24 + 4 unequal charges on the sphere S² with the Yukawa repulsion exp(−2r)/r

28 classical particles lie on the unit sphere in ℝ³: 24 of kind A with charge q = 1 and 4 of kind B with charge q = 2. A pair at chord distance r has the energy qq′ times exp(−2r)/r. Enclose the lowest total energy E₀.

Bounds are rounded outwards (lower ones down, upper ones up). Unless stated otherwise, gaps come from the printed bounds.

Write exp(−2r)/r as f(t), with t = x·y = 1 − r²/2. The zonal polynomials of S² are P₁ = t, P₂ = (3t² − 1)/2, P₃ = (5t³ − 3t)/2, P₄ = (35t⁴ − 30t² + 3)/8, … By the addition theorem, Σ_ij z_i z_j P_k(t_ij) ≥ 0 for any weights z.

First take z = q. Then any h = Σ c_k P_k ≤ f with c₁, c₂, … ≥ 0 gives E₀ ≥ [1024c₀ − 40h(1)]/2, as Σq = 32 and Σq² = 40. That is the Delsarte–Yudin problem for M = 128/5 ≈ 25.6 equal particles. If their low multipoles vanished, a particle's partners would have Σ t^j = M⟨t^j⟩ − 1, with the uniform average ⟨t^j⟩, that is −1, 7.5333, −1, 4.12, −1, 2.6571, … The best h of degree m touches f at the nodes t of their Gauss or Radau rule, with weights w, and proves 20 Σ w f. The table skips some m, and uses the unrounded t and w.
m | t (w) | f(t) | lower bound
1 | −0.041 (24.6) | 0.03870 | 19.0
2 | −1 (6.12), 0.277 (18.48) | 0.009158, 0.07504 | 28.8
3 | −0.598 (12.17), 0.506 (12.43) | 0.01566, 0.1376 | 38.0
4 | −1 (2.68), −0.329 (12.41), 0.607 (9.51) | 0.009158, 0.02351, 0.1915 | 42.74
5 | −0.790 (6.61), −0.068 (10.68), 0.677 (7.31) | 0.01200, 0.03682, 0.2496 | 45.93
8 | −1 (0.38), −0.849 (3.78), −0.414 (7.06), 0.186 (7.8), 0.727 (5.58) | 0.009158, 0.01111, 0.02060, 0.06115, 0.3088 | 47.80

A single h touches f at the same t for all pairs, whatever their charges. Instead give pairs of the kinds a and b their own h_ab = c_ab + Σ G_k[a, b] P_k ≤ f. If the matrices G_k are positive semidefinite, each multipole term T_k = ½ Σ_ij q_i q_j G_k[a_i, a_j] P_k(t_ij) is nonnegative, and E is a constant plus Σ_pairs qq′(f − h_ab) + Σ T_k. A certificate of degree 4, checked in interval arithmetic, is
h_AA = 0.11136 + 0.2262 P₁ + 0.1987 P₂ + 0.1297 P₃ + 0.0549 P₄
h_AB = 0.1079 + 0.2076 P₁ + 0.1745 P₂ + 0.1039 P₃ + 0.0382 P₄
h_BB = 0.10335 + 0.1906 P₁ + 0.1533 P₂ + 0.0835 P₃ + 0.0266 P₄
The G_k pass an exact positivity test, with determinants 1.6×10⁻⁵, 1.0×10⁻⁵, 3.5×10⁻⁵, 1.1×10⁻⁶. The constant is qq′c_ab for each pair, less ½q² Σ_k G_k[a, a] for each particle:
E₀ ≥ 276 × 0.11136 + 192 × 0.1079 + 24 × 0.10335 − 12 × 0.6095 − 8 × 0.454 = 42.98656.

Semidefinite programs give the best certificates. The middle columns are the dual optimum's nearest shell with at least 0.05 partners, as t (partners), and are uncertified.
degree | A around A | A around B | B around B | lower bound | seconds
1 | −0.025 (23) | −0.057 (24) | −0.089 (3) | 19.0 | 0.09
2 | 0.298 (17.56) | 0.254 (17.11) | 0.209 (2.79) | 28.9 | 0.1
4 | 0.635 (9.22) | 0.574 (7.98) | 0.508 (2.1) | 43.00 | 0.2
6 | 0.747 (5.72) | 0.664 (5.8) | 0.572 (1.46) | 47.84 | 0.3
9 | 0.772 (4.44) | 0.696 (6.47) | 0.048 (1.19) | 48.775 | 0.5
15 | 0.775 (4.33) | 0.695 (6.49) | 0.032 (1.86) | 48.807 | 0.8
24 | 0.775 (4.33) | 0.695 (6.48) | 0.033 (1.86) | 48.808 | 1.3

The best of 800 numerical descents (point group Cs) has its nearest pairs in these ranges (up to four in a row).
pairs | t (partners) | energy of all such pairs
A around A | 0.81 to 0.67 (4.83), 0.6 (0.17), 0.51 to 0.07 (6.75), 0.01 to −0.04 (0.83) | 32.493
A around B | 0.72 to 0.66 (3.5), 0.27 to 0.02 (6.25), −0.09 to −0.2 (2.5), −0.27 to −0.6 (6.25) | 12.443
B around B | 0.62 to 0.59 (2.5), −0.05 (0.5) | 4.040
So 48.808 ≤ E₀ ≤ 48.976. Relative to the upper bound, the gap is 2.4% with a single h of degree 8, and with matrices 61% at degree 1, 41% at 2, 12% at 4, 2.3% at 6, 0.41% at 9, 0.35% at 15 and 0.34% at 24.

From unrounded values, the last gap comes from f − h on AA pairs (38%), T₉ (12%), f − h on BB pairs (7%), f − h on AB pairs (6%) and other terms, each no larger (37% in all). In the degree-24 certificate, the top eigenvectors of G₁, G₂, …, times the charges, weight a B 1.75, 1.64, 1.49, 1.29, 1.05, 0.73, 0.3, −0.43 times as much as an A, against the charge ratio 2.